Cluster expansion of a lattice gas on the centred rectangular lattice: how to share the energy among clusters

The infinite centred rectangular lattice consists of the integer points (x, y) with x + y even, with metric R² = x² + 2y². Each site has an occupation n = 0 or 1, and H = Σ V nᵢnⱼ + Σ W nᵢnⱼnₖ + Σ Y nᵢnⱼnₖnₗ − Σ μ nᵢ, counting each pair once, with couplings labelled by symmetry class. W₁ acts on every image of the triangle (0,0), (2,0), (1,1) (2 per site). W₂ acts on every image of the triangle (0,0), (1,1), (0,2) (2 per site). W₃ acts on every image of the straight row (0,0), (1,1), (2,2) (2 per site). Y acts on every image of the rhombus (1,−1), (0,0), (2,0), (1,1) (1 per site).

class | R² | example | pairs per site
1 | 3 | (0,0) to (1,1) | 2

Bound the ground-state energy per site, E₀, for (V₁, W₁, W₂, W₃, Y, μ) = (3, 1, 1, 1, −1, 4), (4, −2, 1, 1, −1, 11) and (6, 1, 1, 1, 2, 32).

With spatial averages θ = ⟨n⟩, P = ⟨nᵢnⱼ⟩, T = ⟨nᵢnⱼnₖ⟩ and U = ⟨nᵢnⱼnₖnₗ⟩, the energy per site is E = 2V₁P₁ + 2W₁T₁ + 2W₂T₂ + 2W₃T₃ + YU − μθ. If a cluster's energy ε averages to E over its symmetry images, then E₀ ≥ min ε. Equal shares divide each coefficient by the number of such terms in the cluster. Optimized shares, from a linear program, move weight between terms that are congruent under the lattice's symmetries. Consistent marginals also allow differences of congruent products that are not in H, which average to zero too. Every bound is checked exactly on all states. The clusters need not be nested, and a site's letter also stands for its value.

sites | cluster | terms in θ, P₁, T₁, T₂, T₃, U | states up to symmetry
7 | a (0,0), b (2,0), c (−1,1), d (1,1), e (3,1), f (0,2), g (2,2) | 7, 8, 6, 4, 2, 2 | 48
9 | a (1,−1), b (0,0), c (2,0), d (−1,1), e (1,1), f (3,1), g (0,2), k (2,2), l (1,3) | 9, 12, 8, 8, 6, 4 | 168
12 | a (0,−2), b (2,−2), c (−1,−1), d (1,−1), e (3,−1), f (0,0), g (2,0), k (−1,1), l (1,1), m (3,1), o (0,2), p (2,2) | 12, 16, 12, 12, 8, 5 | 1104

For (3, 1, 1, 1, −1, 4), take particles only where x ≡ 0 mod 2 (2-site cell). Its moments (θ, P₁, T₁, T₂, T₃, U) are (1/2, 0, 0, 0, 0, 0), so E₀ ≤ −2. The table gives a lowest state of each cluster under equal shares, and its lower bounds. Gaps, in brackets, are relative to the ordering energy (a uniformly random configuration’s energy minus this one’s), 3/16 + 2 = 35/16. Consistent marginals gain nothing over optimized shares on these clusters. An entry “same” repeats the bound to its left.

sites | lowest state | equal | optimized
7 | 1100011 | −16/7 (13%) | −2
9 | 100111001 | −20/9 (10%) | −2
12 | 001110011100 | −2 | same

So E₀ = −2. On 7 sites equal shares pick 1100011, which, averaged over the cluster's symmetries, gives ⟨c⟩ = 0 but ⟨a⟩ = 1, although these are congruent.

For (4, −2, 1, 1, −1, 11), take vacancies only where y ≡ 0 mod 3 (3-site cell). Its moments are (2/3, 1/3, 1/3, 0, 0, 0), so E₀ ≤ −6. Gaps, in brackets, are relative to the ordering energy, −57/16 + 6 = 39/16. Consistent marginals gain nothing over optimized shares on these clusters.

sites | lowest state | equal | optimized
7 | 1100011 | −44/7 (12%) | −6
9 | 011111001 | −37/6 (6.8%) | −6
12 | 111110011111 | −43/6 (48%) | −6

So E₀ = −6.

For (6, 1, 1, 1, 2, 32), take the structure found for (4, −2, 1, 1, −1, 11). Its moments are (2/3, 1/3, 1/3, 0, 0, 0), so E₀ ≤ −50/3. Gaps, in brackets, are relative to the ordering energy, −97/8 + 50/3 = 109/24. Consistent marginals gain nothing over optimized shares on these clusters.

sites | lowest state | equal | optimized
7 | 1110111 | −143/7 (83%) | −50/3
9 | 111101111 | −163/9 (32%) | −50/3
12 | 111011110111 | −59/3 (66%) | −50/3

So E₀ = −50/3. On 7 sites equal shares pick 1110111, which gives ⟨ad⟩ = 0 but ⟨ac⟩ = 1.

The linear programs for the two largest clusters took 0.07 s on 9 sites and 0.5 s on 12 sites.